One electron in Li₂H₂⁷⁺, with neighbouring nuclei 1.2 bohr apart

Nuclei of charges 1, 3, 3 and 1 are fixed in that order on a line, 1.2 bohr apart. In atomic units and in the continuum, an electron has h = −∇²/2 − Σ Zₖ/rₖ. Bound its lowest level E.

Final and intermediate bounds are rounded outwards (lower ones down, upper ones up), with their coefficients rounded in the safe direction. Gaps come from the printed bounds.

1. The united atom. With kinetic shares 1/8, 3/8, 3/8, 1/8, h is an average of atoms of charge 8, so E ≥ −8²/2 = −32.

2. One function on each nucleus. With K = (κ² − ∇²)/2, each 1/rₖ is K/κ on e^(−κrₖ) and at most K/(2κ) on its K-orthogonal complement (Coulomb Sturmians). In K's inner product their normalized overlap is S = (1 + κd)e^(−κd) at distance d. So h's nth level is at least −κ²/2 if Σ Zₖ + λₙ ≤ 2κ, where λₙ is the nth largest eigenvalue of SₖₗZₗ.
At κ = 5.53, S is at most 0.0101 (d = 1.2), 0.0001 (d = 2.4) and 0.0001 (d = 3.6), and λ₁ is at most the largest row sum with the weights 0.015, 1, 1, 0.015:
nuclei 1 and 4: 1 + (3·0.0101 + 3·0.0001 + 0.015·0.0001)/0.015 ≤ 3.041
nuclei 2 and 3: 3 + 3.015·0.0101 + 0.015·0.0001 ≤ 3.031
As 8 + 3.041 ≤ 2·5.53, E ≥ −5.53²/2 ≥ −15.291.

3. A ball around each nucleus. For any vector field F, −∇² ≥ div F − F². Take F outward, of size Z(1 − x²) with x = r/a, in disjoint balls of radius a, and zero outside. In a ball that leaves the potential −W, with W ≤ Z²(1 − x²)²/2 + 2Zx/a + Σ Zₖ/(dₖ − ax), summed over the other nuclei at distances dₖ. That sum is convex, so it lies below its chord. The resulting quartic is convex for x ≥ 0.6, and below that x² − x⁴/2 ≥ 0.82x². Outside the balls the attraction is harmonic, so it peaks on a surface, where it's below W. Hence E ≥ −max W.
Nuclei 1 and 4, a = 0.6: the chord runs from 3/1.2 + 3/2.4 + 1/3.6 ≤ 4.028 to 3/0.6 + 3/1.8 + 1/3 = 7, so
W ≤ 4.528 + 6.306x − x² + x⁴/2 ≤ max(4.528 + 0.6·6.306 − 0.36·0.82, 10.334) = 10.334.
Nuclei 2 and 3, a = 0.6: the chord runs from 4/1.2 + 1/2.4 = 3.75 to 4/0.6 + 1/1.8 ≤ 7.223, so
W ≤ 8.25 + 13.48x − 9x² + 9x⁴/2 ≤ max(8.25 + 0.6·13.48 − 0.36·7.38, 17.23) = 17.23.
So E ≥ −17.23.

4. A trial state. Put e^(−s) at nucleus 2, with s = 3r. Its kinetic energy is (1/2)·3², and its potential is 3·v(s), with v = 1/s − (1/s + 1)e^(−2s).
Charge 3 at the centre: v = 1.
Charge 4 at distance 1.2: s = 3.6 and v ≥ 0.27682.
Charge 1 at distance 2.4: s = 7.2 and v ≥ 0.13888.
So E ≤ (1/2)·3² − 3·(3 + 4·0.27682 + 0.13888) ≤ −8.238.

Result: −15.291 ≤ E ≤ −8.238. Relative to the trial state's total binding, 8.238, the gaps are 288% (united atom), 85.6% (Sturmians) and 109% (balls). A Gaussian basis gives −8.721 (uncertified), 6.57 above the lower bound and 0.483 below the upper. The nuclei repel by 15/1.2 + 6/2.4 + 1/3.6 ≥ 15.277, so the total is at least −0.014, above the −9/2 of separated nuclei.

Second case. Nuclei of charges 1, 3, 3 and 1 are fixed in that order on a line, 1.65 bohr apart.

1. The united atom. As in the last case.

2. One function on each nucleus.
At κ = 5.51, S is at most 0.0012 (d = 1.65), 0.0001 (d = 3.3) and 0.0001 (d = 4.95), and λ₁ is at most the largest row sum with the weights 0.01, 1, 1, 0.01:
nuclei 1 and 4: 1 + (3·0.0012 + 3·0.0001 + 0.01·0.0001)/0.01 ≤ 1.391
nuclei 2 and 3: 3 + 3.01·0.0012 + 0.01·0.0001 ≤ 3.004
As 8 + 3.004 ≤ 2·5.51, E ≥ −5.51²/2 ≥ −15.181.

3. A ball around each nucleus.
Nuclei 1 and 4, a = 0.825: the chord runs from 3/1.65 + 3/3.3 + 1/4.95 ≤ 2.930 to 3/0.825 + 3/2.475 + 1/4.125 ≤ 5.091, so
W ≤ 3.43 + 4.586x − x² + x⁴/2 ≤ max(3.43 + 0.6·4.586 − 0.36·0.82, 7.516) = 7.516.
Nuclei 2 and 3, a = 0.825: the chord runs from 4/1.65 + 1/3.3 ≤ 2.728 to 4/0.825 + 1/2.475 ≤ 5.253, so
W ≤ 7.228 + 9.798x − 9x² + 9x⁴/2 ≤ max(7.228 + 0.6·9.798 − 0.36·7.38, 12.526) = 12.526.
So E ≥ −12.526.

4. A trial state. Put e^(−s) at nucleus 2, with s = 3r. Its kinetic energy is (1/2)·3², and its potential is 3·v(s), with v = 1/s − (1/s + 1)e^(−2s).
Charge 3 at the centre: v = 1.
Charge 4 at distance 1.65: s = 4.95 and v ≥ 0.20195.
Charge 1 at distance 3.3: s = 9.9 and v ≥ 0.10101.
So E ≤ (1/2)·3² − 3·(3 + 4·0.20195 + 0.10101) ≤ −7.226.

Result: −12.526 ≤ E ≤ −7.226. Relative to the trial state's total binding, 7.226, the gaps are 343% (united atom), 110% (Sturmians) and 73.3% (balls). A Gaussian basis gives −7.432 (uncertified). The nuclei repel by 15/1.65 + 6/3.3 + 1/4.95 ≥ 11.111, so the total is at least −1.415, above the −9/2 of separated nuclei.

Third case. Nuclei of charges 1, 3, 3 and 1 are fixed in that order on a line, 2 bohr apart.

1. The united atom. As in the last case.

2. A ball around each nucleus.
Nuclei 1 and 4, a = 1: the chord runs from 3/2 + 3/4 + 1/6 ≤ 2.417 to 3 + 3/3 + 1/5 = 4.2, so
W ≤ 2.917 + 3.783x − x² + x⁴/2 ≤ max(2.917 + 0.6·3.783 − 0.36·0.82, 6.2) = 6.2.
Nuclei 2 and 3, a = 1: the chord runs from 4/2 + 1/4 = 2.25 to 4 + 1/3 ≤ 4.334, so
W ≤ 6.75 + 8.084x − 9x² + 9x⁴/2 ≤ max(6.75 + 8.084²/(4·7.38), 10.334) = 10.334.
So E ≥ −10.334.

3. A trial state. Put e^(−s) at nucleus 2, with s = 3r. Its kinetic energy is (1/2)·3², and its potential is 3·v(s), with v = 1/s − (1/s + 1)e^(−2s).
Charge 3 at the centre: v = 1.
Charge 4 at distance 2: s = 6 and v ≥ 0.16665.
Charge 1 at distance 4: s = 12 and v ≥ 0.083333.
So E ≤ (1/2)·3² − 3·(3 + 4·0.16665 + 0.083333) ≤ −6.749.

Result: −10.334 ≤ E ≤ −6.749. Relative to the trial state's total binding, 6.749, the gaps are 374% (united atom) and 53.1% (balls). The nuclei repel by 15/2 + 6/4 + 1/6 ≥ 9.166, so the total is at least −1.168, above the −9/2 of separated nuclei.